Ground-state phase diagram of the Blume–Capel model on the hcp lattice

The infinite hcp lattice consists of the integer points (x, y, z) with x − y ≡ 0 mod 3 for even z and x − y ≡ 1 mod 3 for odd z, with metric R² = x² + xy + y² + 2z². Each site has a spin S = 0 or ±1, and H = Σ J SᵢSⱼ + Σ D Sᵢ², counting each pair once, with couplings labelled by symmetry class.

class | R² | example | pairs per site
1 | 3 | (0,0,0) to (1,1,0), Δz = 0 | 3
1′ | 3 | (0,0,0) to (1,0,1), Δz = ±1 | 3

Bound the ground-state energy per site, E₀, for all real J₁, J₁′ and D.

With spatial averages Q = ⟨S²⟩ and C = ⟨SᵢSⱼ⟩, the energy per site is E = DQ + 3J₁C₁ + 3J₁′C₁′. An inequality that holds in every state of a small cluster can be averaged over all the cluster's symmetry images. That makes it a linear constraint on these moments in any configuration, periodic or not. Below, a, b, c, … are the values on a cluster's sites, in order, and brackets give the classes of their pairs.

On the pair a (0,0,0), b (1,1,0) [in class 1], the integer N = b−a has ⟨N⟩ = 0 and ⟨N²⟩ = 2Q − 2C₁, so N(N−1) ≥ 0 gives L₁ = Q − C₁ ≥ 0.
On the equilateral triangle a (0,0,0), b (1,1,0), c (−1,2,0) [all pairs in class 1], ab + ac + bc ≥ −1 in all 3³ states, so L₂ = 1 + 3C₁ ≥ 0.
On the regular tetrahedron a (2,−1,0), b (0,0,0), c (1,1,0), d (1,0,1) [ab, ac, bc in class 1; ad, bd, cd in 1′], a² + b² + c² + 2ab + 2ac − ad + 2bc − bd − cd ≥ 0 in all 3⁴ states, so L₃ = Q + 2C₁ − C₁′ ≥ 0.
On the sites of L₃, a² + b² + c² + 2ab + 2ac + ad + 2bc + bd + cd ≥ 0 in all 3⁴ states, so L₄ = Q + 2C₁ + C₁′ ≥ 0.
On the regular tetrahedron a (2,−1,0), b (0,0,0), c (1,1,0), d (1,0,1), add these lines, whose means follow the arrows:
  6d² + a² + b² + c² → 9Q
  2(ab + ac + bc) → 6C₁
  −5(ad + bd + cd) → −15C₁′
Over 3⁴ states the least sum is 0, so L₅ = 3Q + 2C₁ − 5C₁′ ≥ 0.
On the sites of L₅, add:
  6d² + a² + b² + c² → 9Q
  2(ab + ac + bc) → 6C₁
  5(ad + bd + cd) → 15C₁′
Over 3⁴ states the least sum is 0, so L₆ = 3Q + 2C₁ + 5C₁′ ≥ 0.
On the sites of L₃, 2d² + ab + ac − 2ad + bc − 2bd − 2cd ≥ −1 in all 3⁴ states, so L₇ = 1 + 2Q + 3C₁ − 6C₁′ ≥ 0.
On the sites of L₃, 2d² + ab + ac + 2ad + bc + 2bd + 2cd ≥ −1 in all 3⁴ states, so L₈ = 1 + 2Q + 3C₁ + 6C₁′ ≥ 0.
On the sites of L₅, add:
  2d² + a² + b² + c² → 5Q
  2(ab + ac + bc) → 6C₁
  −3(ad + bd + cd) → −9C₁′
Over 3⁴ states the least sum is 0, so L₉ = 5Q + 6C₁ − 9C₁′ ≥ 0.
On the sites of L₅, add:
  2d² + a² + b² + c² → 5Q
  2(ab + ac + bc) → 6C₁
  3(ad + bd + cd) → 9C₁′
Over 3⁴ states the least sum is 0, so L₁₀ = 5Q + 6C₁ + 9C₁′ ≥ 0.

These, with the obvious 1 − Q ≥ 0, enclose a polytope with 8 vertices. As E is linear, its least value at a vertex bounds E₀ from below.

vertex | k with Lₖ = 0 | Q | C₁ | C₁′ | E
I | 1, 5, 7 | 1 | 1 | 1 | 3J₁ + 3J₁′ + D
II | 1, 6, 8 | 1 | 1 | −1 | 3J₁ − 3J₁′ + D
III | 1, 3, 4, 5, 6, 9, 10 | 0 | 0 | 0 | 0
IV | 2, 3, 7, 9 | 1 | −1/3 | 1/3 | J₁′ + D − J₁
V | 2, 4, 8, 10 | 1 | −1/3 | −1/3 | D − J₁ − J₁′
VI | 2, 3, 4 | 2/3 | −1/3 | 0 | (2D − 3J₁)/3
VII | 5, 7, 9 | 2/3 | 1/9 | 4/9 | (J₁ + 4J₁′ + 2D)/3
VIII | 6, 8, 10 | 2/3 | 1/9 | −4/9 | (J₁ − 4J₁′ + 2D)/3

Periodic structures realize these:
I: S = −1 everywhere.
II: S = −1 where z ≡ 0 mod 2; otherwise S = +1 (2-site cell).
III: S = 0 everywhere.
IV: S = −1 where x + y + z ≡ 0 mod 2; otherwise S = +1 (4-site cell).
V: S = −1 where x + y ≡ 0 mod 2; otherwise S = +1 (4-site cell).
VI: S = −1 where 2x + 3z ≡ 0, 3 mod 6; S = +1 for 1, 2; otherwise S = 0 (6-site cell).
VII: S = −1 where x + y ≡ 0, 1 mod 6; S = +1 for 3, 4; otherwise S = 0 (12-site cell).
VIII: S = −1 where x + y + 3z ≡ 0, 1 mod 6; S = +1 for 3, 4; otherwise S = 0 (12-site cell).

As all 8 are realized, the bound is always exact. A realized vertex is a ground state wherever no adjacent vertex (in brackets) is lower, for example:
II: J₁′ ≥ 0 (I), 3J₁′ ≥ 3J₁ + D (III), J₁′ ≥ 2J₁ (V), 5J₁′ ≥ 8J₁ + D (VIII).
III: 3J₁ + 3J₁′ + D ≥ 0 (I), 3J₁ + D ≥ 3J₁′ (II), J₁′ + D ≥ J₁ (IV), D ≥ J₁ + J₁′ (V), 2D ≥ 3J₁ (VI), J₁ + 4J₁′ + 2D ≥ 0 (VII), J₁ + 2D ≥ 4J₁′ (VIII).
IV: 2J₁ + J₁′ ≥ 0 (I), J₁ ≥ J₁′ + D (III), J₁′ ≤ 0 (V), 3J₁′ + D ≤ 0 (VI), 4J₁ + J₁′ ≥ D (VII).
V: 2J₁ ≥ J₁′ (II), J₁ + J₁′ ≥ D (III), J₁′ ≥ 0 (IV), 3J₁′ ≥ D (VI), 4J₁ ≥ J₁′ + D (VIII).
VI: 3J₁ ≥ 2D (III), 3J₁′ + D ≥ 0 (IV), D ≥ 3J₁′ (V).
VII: 8J₁ + 5J₁′ + D ≥ 0 (I), J₁ + 4J₁′ + 2D ≤ 0 (III), D ≥ 4J₁ + J₁′ (IV).
VIII: 8J₁ + D ≥ 5J₁′ (II), 4J₁′ ≥ J₁ + 2D (III), J₁′ + D ≥ 4J₁ (V).

The last table starts from the box in which each moment has its own range, and admits the Lₖ by cluster size. It counts the region's vertices and those that a structure realizes. The searches whose results were kept took 0.1 s, with candidate clusters and inequalities already listed.

inequalities | vertices | realized | relative volume
none | 8 | 2 | 6.35
up to 2 sites | 8 | 2 | 4.76
up to 3 sites | 8 | 2 | 2.65
up to 4 sites | 8 | 8 | 1.00